The order of the levels of an ion with a frozen exponential core

In the continuum in three dimensions, H = −½∇² + V(r) in atomic units, with V(r) = −3/r − 2(1/r + 3)e^(−6r). A level's label starts with its number of radial nodes plus ℓ + 1. In what order do the lowest levels come, and how short a proof does each step have?

Bounds are rounded outwards (lower ones down, upper ones up), and each staircase's heights away from the curve that it bounds, sometimes with an extra margin. Gaps between levels come from the printed numbers.

At a fixed energy ε, w = √r times the radial function obeys w″ = Qw in the variable ln r, with Q = (ℓ + ½)² + 2r²(V − ε). By Sturm's theorem its zeros count the sector's levels below ε, and raising Q can only remove zeros. So a staircase above Q can prove that one level is below ε, and a staircase below Q that the next is above. The table lists consecutive levels from a validated integration, with the running number of states, not counting spin. It then gives the gap to the next level, between the middles of their intervals and relative to the lower one's binding energy, a separating ε, and the fewest steps found for the two staircases, with at most 60 each and round radii.

level | E between | states | gap | ε | steps
1s | −7.936 and −7.935 | 1 | 82% | −3 | 5 + 4
2s | −1.397 and −1.396 | 2 | 16% | −1.24 | 28 + 23
2p | −1.178 and −1.177 | 5 | 51% | −0.9 | 7 + 7
3s | −0.5743 and −0.5742 | 6 | 10% | – | none found
3p | −0.5163 and −0.5162 | 9 | 3.0% | – | none found
3d | −0.5006 and −0.5005 | 14 | 38% | −0.44 | 9 + 9
4s | −0.3116 and −0.3115 | 15 | 7.5% | – | none found
4p | −0.28819 and −0.28818 | 18 | 2.3% | – | none found
4d | −0.28156 and −0.28155 | 23 | – | – | –

Three of these pairs of staircases are written out below. On a step of height ±k², let a be k times its length in ln r. Then y = w′/w becomes k(y + k tanh a)/(k + y tanh a) for +k², and k(y − k tan a)/(k + y tan a) for −k². A finite first step starts w at y = k, and the last step adds a zero if it's entered with y < −k. A wall is an infinitely high step, which starts w at zero or ends the count. Each row gives the radius where a step ends, its height (proved in interval arithmetic), a, the new y and the zeros so far. The proof itself uses unrounded a and y.

For 1s < −3, Q = 0.25 − 6r + 6r² + (−4r − 12r²)e^(−6r), and a staircase above Q must give at least one zero:
r | height | a | y | zeros
0.075 | 0.26 | – | 0.5099 | 0
0.175 | −0.4 | 0.5359 | 0.09084 | 0
0.75 | −0.98 | 1.441 | −4.393 | 0
1.55 | 5.37 | 1.682 | 2.901 | 1
∞ | wall | – | – | 1

For 2s > −3, Q = 0.25 − 6r + 6r² + (−4r − 12r²)e^(−6r), and a staircase below Q must give at most one zero:
r | height | a | y | zeros
0.0215 | 0.04 | – | 0.2000 | 0
0.083 | −0.46 | 0.9161 | −0.4939 | 0
1.25 | −1.52 | 3.344 | −0.8132 | 1
∞ | 2.11 | – | k ≈ 1.453 | 1

For 2p < −0.9, Q = 2.25 − 6r + 1.8r² + (−4r − 12r²)e^(−6r), and a staircase above Q must give at least one zero:
r | height | a | y | zeros
0.35 | 2.26 | – | 1.503 | 0
0.67 | 0.02 | 0.09183 | 0.7683 | 0
1.05 | −1.1 | 0.4712 | 0.1704 | 0
2.25 | −2.09 | 1.102 | −2.176 | 0
3.1 | 0.95 | 0.3124 | −5.801 | 0
5.2 | 19.73 | 2.298 | 5.174 | 1
∞ | wall | – | – | 1

For 3s > −0.9, Q = 0.25 − 6r + 1.8r² + (−4r − 12r²)e^(−6r), and a staircase below Q must give at most two zeros:
r | height | a | y | zeros
0.0195 | 0.06 | – | 0.2449 | 0
0.062 | −0.32 | 0.6543 | −0.1419 | 0
0.155 | −1 | 0.9163 | −1.773 | 0
0.7 | −3.2 | 2.697 | −0.6253 | 1
3 | −4.76 | 3.175 | −0.7051 | 2
4 | −1.56 | 0.3593 | −1.490 | 2
∞ | 5.04 | – | k ≈ 2.245 | 2

For 3d < −0.44, Q = 6.25 − 6r + 0.88r² + (−4r − 12r²)e^(−6r), and a staircase above Q must give at least one zero:
r | height | a | y | zeros
0.95 | 6.26 | – | 2.502 | 0
1.5 | 1.3 | 0.5208 | 1.487 | 0
2 | −0.77 | 0.2524 | 0.8771 | 0
2.6 | −2.23 | 0.3918 | 0.2093 | 0
4.2 | −3.4 | 0.8843 | −1.792 | 0
5.1 | −1.46 | 0.2346 | −3.224 | 0
6.3 | 3.38 | 0.3885 | −7.248 | 0
9.6 | 29.76 | 2.298 | 6.296 | 1
∞ | wall | – | – | 1

For 4s > −0.44, Q = 0.25 − 6r + 0.88r² + (−4r − 12r²)e^(−6r), and a staircase below Q must give at most three zeros:
r | height | a | y | zeros
0.016 | 0.09 | – | 0.3000 | 0
0.05 | −0.22 | 0.5344 | 0.01623 | 0
0.099 | −0.62 | 0.5379 | −0.4480 | 0
0.185 | −1.21 | 0.6878 | −2.031 | 0
0.65 | −3.44 | 2.331 | −0.03694 | 1
1 | −4.91 | 0.9546 | −3.242 | 1
5.9 | −9.98 | 5.607 | −0.3887 | 3
7.7 | −4.52 | 0.5661 | −1.968 | 3
∞ | 6.22 | – | k ≈ 2.494 | 3